Temple's bound for H₈⁷⁺ as a tetrahedron with a larger concentric inverted tetrahedron

Nuclei 1–4 (charge 1) are 1.2 from the origin along (1,1,1), (1,−1,−1), (−1,1,−1) and (−1,−1,1); nuclei 5–8 (charge 1) are 1.8 from the origin along (−1,−1,−1), (−1,1,1), (1,−1,1) and (1,1,−1). They are held fixed. An electron in ℝ³, at distances r₁, …, r₈ from them, has H = −½Δ − 1/r₁ − … − 1/r₈ in atomic units. We enclose its ground energy E from a trial function's mean ⟨H⟩ and variance σ².

Bounds are rounded outwards (lower ones down, upper ones up), and gaps come from the printed numbers. Each basis's ⟨H⟩ and Eckart's numerator are rounded up, and ρ and Eckart's denominator down.

The point group Td makes the sites within {1–4} and {5–8} equivalent. The distances, which the sums use unrounded, are
site | to 1 | to 2 | to 3 | to 4 | to 5 | to 6 | to 7 | to 8 | others' charge/distance, summed | ⟨H⟩ in its 1s orbital
1 | 0 | 1.96 | 1.96 | 1.96 | 3 | 1.8 | 1.8 | 1.8 | 3.53 | −3.81
5 | 3 | 1.8 | 1.8 | 1.8 | 0 | 2.94 | 2.94 | 2.94 | 3.02 | −3.38

The ground state has no node, so the group leaves it unchanged, and all trial functions below are invariant too. If ρ is at most the next level of that symmetry, then ⟨(H−E)(H−ρ)⟩ ≥ 0, so E ≥ ⟨H⟩ − σ²/(ρ − ⟨H⟩) once ⟨H⟩ < ρ. Birman–Schwinger with N Sturmian shells on each of the 8 sites and a bounded tail certifies these floors under the first three such levels:
N | lowest | second | third | time
2 | −5.78 | −5.49 | −4.48 | 20 ms
4 | −4.60 | −3.05 | −2.53 | 10 ms
6 | −4.56 | −2.80 | −2.22 | 20 ms
8 | −4.55 | −2.77 | −2.17 | 30 ms
12 | −4.55 | −2.77 | −2.15 | 0.1 s
20 | −4.544 | −2.759 | −2.138 | 2.0 s
So take ρ = −2.76.

As a first trial function u, add up
10e^(−0.8rᵢ²) + 3e^(−5rᵢ²) for i = 1–4;
3e^(−0.8rᵢ²) + 2e^(−5rᵢ²) for i = 5–8.
With T = −½Δ and V = T − H, normalized u has ⟨T⟩ = 0.64, ⟨V⟩ = 5.07, ‖Tu‖² = 1.219, 2⟨Tu,Vu⟩ = 8.170 and ⟨V²⟩ = 27.259. So ⟨H⟩ is in [−4.44, −4.43] and σ² = ‖Hu‖² − ⟨H⟩² ≈ 1.219 − 8.170 + 27.259 − 19.644, from unrounded integrals, is at most 0.664, which gives E ≥ −4.44 − 0.664/1.67 ≥ −4.84.

Now give each site Gaussians with exponents 0.04×2.5ʲ, j = 0–31 for s, 1–10 for p, 1–6 for d and 2–4 for f, and keep their combinations of that symmetry; the interval integrals take 11 s. Temple uses the Ritz vector, and Lehmann's bound is Temple's maximized over the basis, which grows in j or in angular momentum, whichever gives the smaller σ². The split is the percentage of σ² within 0.1 of a site, from 0.1 to 1, and beyond 1 (uncertified).
basis | size | ⟨H⟩ | σ² ≤ | split | Temple | Lehmann | its gap/(−E)
s, j≤3 | 8 | −4.416 | 0.862 | 30/52/18 | −4.94 | −4.86 | 9.8%
sp, j≤3 | 14 | −4.500 | 0.571 | 41/53/6 | −4.83 | −4.82 | 7.0%
sp, j≤6 | 26 | −4.540 | 0.267 | 86/12/2 | −4.69 | −4.68 | 3.1%
sp, j≤10 | 42 | −4.5415 | 0.0582 | 83/9/8 | −4.575 | −4.571 | 0.65%
sp, j≤15 | 52 | −4.54155 | 0.0156 | 38/32/30 | −4.5504 | −4.5462 | 0.10%
spd, j≤15 | 64 | −4.54261 | 0.00578 | 90/7/3 | −4.5459 | −4.5456 | 0.066%
spd, j≤20 | 74 | −4.542610 | 0.00121 | 50/34/16 | −4.54329 | −4.54305 | 0.0097%
spdf, j≤20 | 86 | −4.542646 | 0.000528 | 97/2/1 | −4.54295 | −4.54294 | 0.0065%
spdf, j≤25 | 96 | −4.5426461 | 7.29×10⁻⁵ | 78/15/7 | −4.542687 | −4.542683 | 0.00081%
spdf, j≤31 | 108 | −4.54264612 | 2.41×10⁻⁵ | 32/47/21 | −4.5426597 | −4.5426560 | 0.00022%
In the last row Temple's bound is 2.41×10⁻⁵/1.78 ≈ 1.4×10⁻⁵ under ⟨H⟩, and beats the Sturmian floor −4.544.

Raising the top exponent from 3.6×10⁶ to 3.6×10⁸ divides σ² by 7.2 and lifts Temple's bound by 0.00026, while the unrounded ⟨H⟩ moves by less than 10⁻⁹. A missing cusp costs variance in proportion to (charge × ψ)² at the site. The best ψ has |ψ| = 0.33 at {1–4} and |ψ| = 0.16 at {5–8}, which, counting every site, predicts shares of 81% and 19%; within 0.1 of the sites, the row spdf, j≤20 has 82% and 18%. In the row sp, j≤15, Lehmann's vector cuts Temple's error, measured from −4.54264612, 2.2-fold although only 95% of it is the wanted state; 5% is the last row's second Ritz state, at −2.76.

Leaving out some of the 108 functions moves the two unrounded bounds as follows:
left out | ⟨H⟩ rises by | Lehmann falls by
j>10 | 4.7×10⁻⁶ | 0.026
exponents up to 0.1 | 8.6×10⁻⁸ | 4.2×10⁻⁷
p | 0.0010 | 0.0027
d | 7.8×10⁻⁵ | 0.00028
f | 3.6×10⁻⁵ | 0.00010
those on {1–4} | 0.036 | 0.077
those on {5–8} | 0.0070 | 0.0075

The second level's floor from N = 2, −5.49, is under E itself and can't serve as ρ. With ρ = −3.05 from N = 4, Temple's last gap would be 1.6×10⁻⁵ in place of 1.4×10⁻⁵. Ignoring symmetry, ρ couldn't exceed the first excited level, about −3.656 (uncertified), which would widen the gap at least 2.0-fold. Lehmann's method with two levels under ρ = −2.14 gives E ≥ −4.5426535. Its floor for the second level of this symmetry, with the second Ritz value, puts that level in [−2.75751, −2.75737], which is [1.78513, 1.78529] above E. By Eckart's inequality, at most (⟨H⟩ − E)/(ρ − E) ≤ 7.4×10⁻⁶/1.78 ≤ 4.2×10⁻⁶ of the last Ritz vector's squared norm lies outside the true state. Altogether −4.5426535 ≤ E ≤ −4.54264612.